The 2pπ level of NaF¹⁹⁺ at R = 0.4 bohr

An electron in ℝ³ has H = −½Δ − 11/r_A − 9/r_B in atomic units, with A and B fixed 0.4 apart. In ξ = (r_A+r_B)/0.4 and η = (r_B−r_A)/0.4, 2pπ has axial angular momentum m = 1, no node in ξ and no node in η. We enclose the 2pπ eigenvalue E.

Bounds are rounded outwards (lower ones down, upper ones up). Gaps and percentages come from the printed numbers, unless stated otherwise.

At R = 0 the level is the 2p state of charge 20, at −50. At large R, 2pπ becomes A's n = 2 parabolic state with n₁ = 0, n₂ = 0, at −121/8.

With E = −(25/2)p², 2r_Ar_B(H−E) splits into
X = −∂(ξ²−1)∂ + 1/(ξ²−1) + p²(ξ²−1) − 8ξ on ξ > 1 and Y = −∂(1−η²)∂ + 1/(1−η²) + p²(1−η²) − 0.8η on |η| < 1.
Let α be X's lowest eigenvalue, and β Y's lowest. Both grow with p, and they cancel at the p of 2pπ. So any p and λ with α ≥ λ ≥ −β prove E ≥ −(25/2)p², and the reverse inequalities prove the reverse.

For a lower bound take p = 1.685 and λ = −4.15, and put ν = 8/2p = 800/337 and x = 3.37(ξ−1). Expand in Laguerre functions, f = √x e^(−x/2) Σ cₖLₖ⁽¹⁾(x), whose squared norms go as the binomials C(k+1,1). X is the diagonal 6.74(k+1) − ν(ν−1) − 8, plus D†D with D = x d/dx + x/2 − 463/337, minus 1.685/(x+6.74). D†D is a sum of squares that link neighbouring k. The last term is −1/4 plus more squares, since f²x/(x+6.74) is the minimum of (f−d)² + xd²/6.74 over a second series d with coefficients dₖ. Dropping the squares that reach k ≥ 2 can only lower X + 4.15. It leaves a diagonal tail ≥ 12.8 and this form, exact in the proof and rounded here:
−0.6215c₀² + 12.24c₁² + (0.8739c₀ + 2c₁)² + 0.25(c₀ − d₀)² + 0.5(c₁ − d₁)² + 0.07418(d₀ − d₁)².
Gaussian elimination, here and below on the exact form, gives the pivots 0.324 (d₀), 0.199 (c₀), 0.541 (d₁), 1.42 (c₁). Each negative one counts an eigenvalue under λ, and with no negative pivot, α ≥ −4.15.

On series Σ (2l+1)uₗPₗ⁽¹⁾(η) of associated Legendre functions, Y − 4.15 has the form Σ C(l+1,2)[(2l+1)(l²+l−4.95)uₗ² + 0.8(l+2)(uₗ−uₗ₊₁)² + 2.839225(l+2)(l+3)(uₗ−uₗ₊₂)²/(2l+3)]. Dropping the squares that reach l ≥ 5 leaves a tail ≥ 25.05 and this symmetric 4×4 band matrix:
l | diagonal | to l+1 | to l+2 | pivot
1 | 0.3641 | −2.4 | −6.814 | 0.364
2 | 52.09 | −9.6 | −24.34 | 36.3
3 | 336.5 | −24 | – | 127
4 | 1403 | – | – | 1358
With no negative pivot, β ≥ 4.15 and E ≥ −(25/2)(1.685)² ≥ −35.50.

For an upper bound keep every square, but set the coefficients with k ≥ 2 or l ≥ 5 to zero, which can only raise α and β. At p = 1.675, λ = −4.2 and ν = 160/67, X + 4.2 gives
−0.6648c₀² + 12.07c₁² + (0.8881c₀ + 2c₁)² + 2(−0.1119c₁)² + 0.25(c₀ − d₀)² + 0.5(c₁ − d₁)² + 0.07463(d₀ − d₁)² + 0.2239d₁²,
which is about −0.21 at (d₀, c₀, d₁, c₁) = (6, 8, 0, −1), so α < −4.2. Y − 4.2 gives Σ C(l+1,2)[(2l+1)(l²+l−5)uₗ² + 0.8(l+2)(uₗ−uₗ₊₁)² + 2.805625(l+2)(l+3)(uₗ−uₗ₊₂)²/(2l+3)], which is about −16 at (u₁, u₂, u₃, u₄) = (30, 2, 1, 0). So β < 4.2 and E < −35.07.

Keeping N Laguerre and L Legendre terms, and tuning p, gives these bounds on E. The spreads are the distances between the two bounds on α, and on β, at the true p.
N | L | α spread | β spread | lower | upper | gap/(−E) | time
0 | 0 | – | – | −58.3 | none | – | 3 ms
2 | 2 | 0.0003 | 2 | −50.4 | −35.0 | 44% | 6 ms
2 | 4 | 0.0003 | 0.008 | −35.293 | −35.260 | 0.094% | 6 ms
2 | 6 | 0.0003 | 4×10⁻⁶ | −35.2620 | −35.2605 | 0.0043% | 5 ms
3 | 6 | 6×10⁻⁶ | 4×10⁻⁶ | −35.261006 | −35.260964 | 0.00012% | 6 ms
4 | 8 | 3×10⁻⁷ | 6×10⁻¹⁰ | −35.2609741 | −35.2609729 | 3.4×10⁻⁶% | 8 ms
The first row, with no squares, solves 4p + 4/p − 16/p² = 7.05. With long cuts but one whole group of squares omitted, the bound is −50.3 without p²(1−η²) (43% too low), −38.6 without 0.8(1−η) (9.5% too low), −37.5 without D†D (6.3% too low) and −35.52 without the differences of the dₖ (0.73% too low).

Uncertified, the eigenfunctions of X and Y for 2pπ have ⟨ξ⟩ = 1.731, ⟨ξ²⟩ = 3.246, ⟨η⟩ = 0.107 and ⟨η²⟩ = 0.234. So ⟨1/r_A⟩ = 5(1.731 + 0.107)/(3.246 − 0.234) = 3.05, ⟨1/r_B⟩ = 5(1.731 − 0.107)/(3.246 − 0.234) = 2.70. Their unrounded values give ⟨−½Δ⟩ = 22.6 and, by the virial theorem, dE/dR = 32.

Changing the number of ξ nodes from 0, cuts that reach a gap of 0.01% before rounding give:
level | ξ, η nodes | p | N | L | E
2pπ | 0, 0 | 1.7 | 2 | 5 | [−35.263, −35.260]
3pπ | 1, 0 | 1.2 | 4 | 4 | [−17.613, −17.611]
4pπ | 2, 0 | 0.92 | 5 | 4 | [−10.500, −10.499]
5pπ | 3, 0 | 0.75 | 9 | 4 | [−6.9576, −6.9575]
6pπ | 4, 0 | 0.63 | 15 | 4 | [−4.9448, −4.9447]
Written as −400/(2(n−δ)²), their midpoints have the quantum defects δ ≈ −0.382, −0.370, −0.364, −0.362 and −0.360.